Extended Bose–Hubbard model on the simple cubic lattice at fixed chemical potential: moment bootstrap

Each site of the infinite simple cubic lattice holds any number of bosons, n = b†b. A site has 6 neighbours.
H = −Σ_⟨ij⟩ (b_i†b_j + h.c.) + (3/2) Σ_⟨ij⟩ n_i n_j + 8 Σ n_i(n_i − 1) − 16 Σ n_i.
Bound e, the lowest energy per site over all particle numbers.

Bounds and proved ranges are rounded outwards (lower ends down, upper ends up). Gaps come from the rounded bounds.

For a first lower bound, dropping (b_i − b_j)†(b_i − b_j) ≥ 0 and n_i n_j ≥ 0 from every bond leaves 8n(n − 1) − 22n on each site. For n = 0, 1, 2, … this convex function starts 0, −22, −28, −18, 8, so e ≥ −28.

Trial states give the upper bounds −13.12 from a mean-field product with ⟨n⟩ = 1.09 and |⟨b⟩| = 0.87; −13.21 from a product of clusters of 4 sites.

The bootstrap works with the moments of a large periodic lattice's ground state, which stays a ground state when averaged over the space group, complex conjugation and the global phase. Let 1 be a neighbour of site 0, and average over the choices. Then
e = −16⟨n⟩ + 8⟨b†²b²⟩ − 6⟨b₀†b₁⟩ + (9/2)⟨n₀n₁⟩.
Minimizing this under constraints that the ground state obeys gives a lower bound. For any operators O, the matrix ⟨O†O′⟩ is positive (positivity), and ⟨[H, O]⟩ = 0 (stationarity). As no O can lower the energy, the matrix G(O, O′) = ½⟨O†[H, O′] + O′†[H, O]⟩ is positive too (stability). For example,
G(b, b) = 16⟨n⟩ − 16⟨b†²b²⟩ + 6⟨b₀†b₁⟩ − 9⟨n₀n₁⟩
G(b†, b†) = −16 + 25⟨n⟩ + 16⟨b†²b²⟩ − 6⟨b₀†b₁⟩ + 9⟨n₀n₁⟩
G(n, n) = 6⟨b₀†b₁⟩
G(b², b²) = 16⟨b†²b²⟩ − 32⟨b†³b³⟩ + 12⟨b₀†²b₀b₁⟩ − 18⟨b₀†²b₁†b₀²b₁⟩
G(b†b², b†b²) = −32⟨b†³b³⟩ − 16⟨b†⁴b⁴⟩ + 12⟨b₀†²b₀b₁⟩ − 9⟨b₀†²b₁†b₀²b₁⟩ + 6⟨b₀†³b₀²b₁⟩ − 9⟨b₀†³b₁†b₀³b₁⟩
G(b†², b†²) = −32 + 164⟨n⟩ + 176⟨b†²b²⟩ + 32⟨b†³b³⟩ − 24⟨b₀†b₁⟩ + 72⟨n₀n₁⟩ − 12⟨b₀†²b₀b₁⟩ + 18⟨b₀†²b₁†b₀²b₁⟩
G(b, b†b²) = −16⟨b†³b³⟩ + 6⟨b₀†²b₀b₁⟩ − 9⟨b₀†²b₁†b₀²b₁⟩

The first rung is positivity for the operators 1, b₀², b₀³, and b, b† and n on site 0 and its 6 neighbours. Later rungs add stationarity and stability, which grow with the moments in use, and these groups of operators with their adjoints (not counting any that the first rung has):
hops (12 operators): b_i†b_j, n_j on bonds at site 0
far (36 operators): b within two steps
cubics (62 operators): b_i, n_i b_i, n_i b_j, b_i†b_j² on the hops' bonds
pairs (25 operators): b_i², b_i b_j there
quartics (37 operators): b_i†²b_i², b_i†²b_i b_j, n_i n_j there
integers: ⟨O†(n₀ − m)(n₀ − m − 1)O′⟩ is positive, for m = 0…3 and O of degree 2 or less
Each dual certificate is checked in interval arithmetic. Its residual is controlled by a priori bounds ⟨b†ᵏbᵏ⟩ ≤ 2.4, 3.3, 3.3, 2.2, … for k = 1, 2, …, which follow from G(bᵏ, bᵏ) ≥ 0.

Each row keeps the earlier constraints. Where there was a choice, the first column shows the gap that each candidate would leave, and the best was taken. Gaps to −13.21 are relative to the size of the best trial state's hopping energy, which is 4.63.
gap if added | added | moments | largest matrix | e ≥ | gap | seconds (other candidates excluded)
– | first rung | 9 | 8 | −18.01 | 104% | 0.03
– | stationarity and stability | 23 | 8 | −18.01 | 104% | 0.04
hops 27%, far 104%, cubics 45%, pairs 104%, quartics 93%, integers 94% | hops | 77 | 20 | −14.46 | 27% | 0.09
far 27%, cubics 20%, pairs 22%, quartics 17%, integers 27% | quartics | 175 | 57 | −14.02 | 17% | 0.3
far 17%, cubics 16%, pairs 17%, integers 17% | cubics | 511 | 57 | −13.93 | 16% | 2
far 12%, pairs 16%, integers 15% | far | 774 | 57 | −13.78 | 12% | 5
pairs 12%, integers 12% | integers | 774 | 57 | −13.77 | 12% | 6
– | pairs | 774 | 57 | −13.77 | 12% | 7
The last rung has 43 stationarity equations. Its gap is 22% without stability, 19% without hops, 16% without cubics, 16% without quartics, 15% without far and still 12% without any one of integers, stationarity or pairs.

Some optimal moments of the first and last rungs follow. They are uncertified, and quantities at an optimum use their unrounded values. Extremizing a moment on the last rung, with the energy held below the best trial state's, proves a range for it. A dash marks a first-rung moment that isn't in e, or a range that wasn't calculated.
moment | first rung | last rung | proved range
⟨n⟩ | 1.20 | 1.10 | 0.98 to 1.21
⟨b†²b²⟩ | 0.24 | 0.45 | 0.20 to 0.69
⟨b₀†b₁⟩ | 1.20 | 0.82 | 0.50 to 0.94
⟨n₀n₁⟩ | 1.440 | 1.158 | –
⟨b†³b³⟩ | – | 0.060 | –
At the last optimum, G(b, b†b²)² ≤ G(b, b) G(b†b², b†b²) reads 1.15² ≤ 4.91 × 1.68. The bounds leave open whether the density is exactly 1. In all, −13.77 ≤ e ≤ −13.21. Fitted to the last rung's moments, the operator A ≈ b₀ + 1.2n₀b₀ − 0.37 Σ_j b_j + 0.075n₀ Σ_j b_j − 0.023 Σ_j n_j b_j has ⟨A†A⟩ = 0.0076 before rounding, against 1.1 for its first term alone, so its square is a nearly tight constraint.

With stationarity, stability, hops, quartics and cubics added, at other chemical potentials:
coefficient of Σ n | e ≥ | trial state's e | ⟨n⟩
−8 | −6.38 | −5.74 | 0.61 to 0.93
−12 | −9.84 | −9.16 | 0.77 to 1.09
−20 | −18.66 | −17.89 | 1.09 to 1.40
−24 | −24.06 | −23.22 | 1.26 to 1.57